Second-order bounds on the occupation of 10bu in 1,2-dichloroethane

1,2-Dichloroethane, C₂H₄Cl₂, has the SMILES ClCCCl, whose order numbers its heavy atoms. The conformer taken has these (x, y, z) in Å and their images under x → −x and (y, z) → (−y, −z): Cl1 (0, 0.15, 2.15), C2 (0, −0.56, 0.51), H on C2 (0.89, −1.19, 0.41). Ĥ is the Coulomb Hamiltonian of 10 electrons (40 more are frozen) in 7 orbitals: 9ag² 9bu² 3bg² 3au² 10ag² of Hartree–Fock (RHF) in cc-pVDZ, and the span of their 2 most occupied MP2 natural virtuals. Its rounded integrals define a finite-basis problem, not the continuum one. Energies are in Eh, with totals counted from E(RHF) = −997.079 Eh. The Fock levels are 9ag −0.525, 9bu −0.460, 3bg −0.448, 3au −0.444, 10ag −0.439, 10bu 0.350 and 11ag 0.416. Percentages are uncertified weights of vectors in excitations i → a of the RHF determinant (only the largest are listed).

ψ is the lowest of 59 ¹Ag states (in C₂h), and A is the occupation of 10bu, the number of electrons in that orbital. Operators are projected on these states. Enclose ⟨A⟩ in ψ with a width quadratic in the error of the trial states φ: Ritz vectors in the Hartree–Fock determinant's Krylov spaces. A sharp floor under the second level may be used. Bounds are rounded outwards. Widths are taken from the printed bounds; other table entries, intermediate steps and diagnostics use unrounded values.

As exceptions, shares of the width and ratios quoted in the text come from the printed numbers. The bound s on the sine of φ's angle to ψ is rounded up.

The one-electron matrix of A has the rounded eigenvalues 0 (×6), 1. Filling the unrounded ones from either end with 5 pairs gives A₋ = 0 ≤ A ≤ A₊ = 2. The second ¹Ag level (66% 9bu → 10bu), rounded down, is β = 0.475. A verified Cholesky factorization of Ĥ − β plus a rank-one term proves that only ψ lies below it (this step needs the whole matrix, and is not timed below). Let E and a be the means in φ, r = (Ĥ − E)φ, σ = ‖r‖ and f = (A − a)φ. By Temple and Eckart, the sine of φ's angle to ψ is at most s = σ/√(σ² + (β − E)²).

For x ⊥ φ, subtracting [Ĥ, |x⟩⟨φ| − |φ⟩⟨x|] from A leaves ⟨A⟩ unchanged since ψ is an eigenstate (the hypervirial theorem). In φ, the mean becomes a′ = a − 2⟨r, x⟩ and the spread ρ = ‖f − Kx‖, where K is Ĥ − E projected off φ. Splitting ψ along and across φ then puts ⟨A⟩ between a′ ∓ 2sρ + s²(A∓ − a′ ∓ 2σ‖x‖), and solving Kx ≈ f removes the term linear in s.

Krylov 2 has E = −0.0083 and σ = 0.01903, so s = 0.01903/√(0.01903² + 0.4833²) ≈ 0.0394. It has a = 0.00621, ‖f‖ = 0.1050 and ⟨r, f⟩ = −0.000314. On f, K has mean 1.2233 and root mean square 1.2386, so the best multiple is x = (1.2233/1.2386²) f = 0.797 f, with ρ = 0.1050×√(1 − (1.2233/1.2386)²) ≈ 0.0165. With x minimizing ρ among m vectors f, Kf, …:
m | ms | ρ | ‖x‖ | a′ | 2sρ | lower | upper
0 | – | 0.105 | 0 | 0.00621 | 0.00826 | A₋ | 0.018
1 | 0.3 | 0.0165 | 0.0837 | 0.00671 | 0.00129 | 0.0054 | 0.0111
2 | 0.6 | 0.00534 | 0.0879 | 0.00709 | 0.000420 | 0.0066 | 0.0107
4 | 1 | 0.000833 | 0.0889 | 0.00718 | 6.56×10⁻⁵ | 0.0070 | 0.0104
8 | 2 | 1.68×10⁻⁵ | 0.0890 | 0.00718 | 1.32×10⁻⁶ | 0.0071 | 0.0103

At m = 4 the bounds are 0.00718 − 6.56×10⁻⁵ − 0.00155×(0.007 + 0.0034) and 0.00718 + 6.56×10⁻⁵ + 0.00155×(1.993 + 0.0034). The two terms in ρ are then 3.9% of the width. The last x is 48% 9ag² → 10bu², 11% 10ag² → 10bu² and 7.9% 9ag 10ag → 10bu², and its largest contributions to a′ − a are −0.00044 (9ag² → 10bu²), 0.00034 (9bu 10ag → 10bu 11ag) and 0.00024 (3bg 3au → 10bu 11ag).

Diagonalization gives 0.007416, from which these errors are counted. Each row uses the first m within 15% of its best width, and the last column divides its width by 0.00742, the distance from RHF's 0 to the uncertified true 0.00742 (A₋ or A₊ marks a bound no better than that):
φ | dimension | σ | s | error of a | of the last a′ | width at m = 0 | m used | lower | upper | relative width
RHF | 1 | 0.105 | 0.216 | −0.0074 | −0.0074 | 0.093 | 0 | A₋ | 0.093 | 13
Krylov 2 | 2 | 0.0190 | 0.0394 | −0.0012 | −0.00023 | 0.018 | 4 | 0.0070 | 0.0104 | 0.46
Krylov 4 | 4 | 0.00186 | 0.00386 | −1.2×10⁻⁶ | −2.2×10⁻⁶ | 0.0019 | 8 | 0.007413 | 0.007444 | 0.0042

For RHF the commutator gains less than 15%. From Krylov 2 to Krylov 4, s falls 10-fold, the plain width 9.5-fold and the corrected one 110-fold. The largest changes of occupation from RHF are 9ag −0.006, 9bu −0.003, 10ag −0.002, 10bu +0.007 and 11ag +0.006 (uncertified).

Changing C2–C3 from 1.51 Å (moving its two sides rigidly), with new orbitals, Krylov 4 gives:
C2–C3 | RHF | range | s | m | ρ | a′ | lower | upper
1.30 Å | 0 | [0, 2] | 0.0054 | 8 | 5.3×10⁻⁵ | 0.008689 | 0.008688 | 0.008747
1.80 Å | 0 | [0, 2] | 0.0025 | 8 | 2.0×10⁻⁵ | 0.006736 | 0.006736 | 0.006749

So ⟨A⟩ falls at each step from 1.30 Å to 1.80 Å.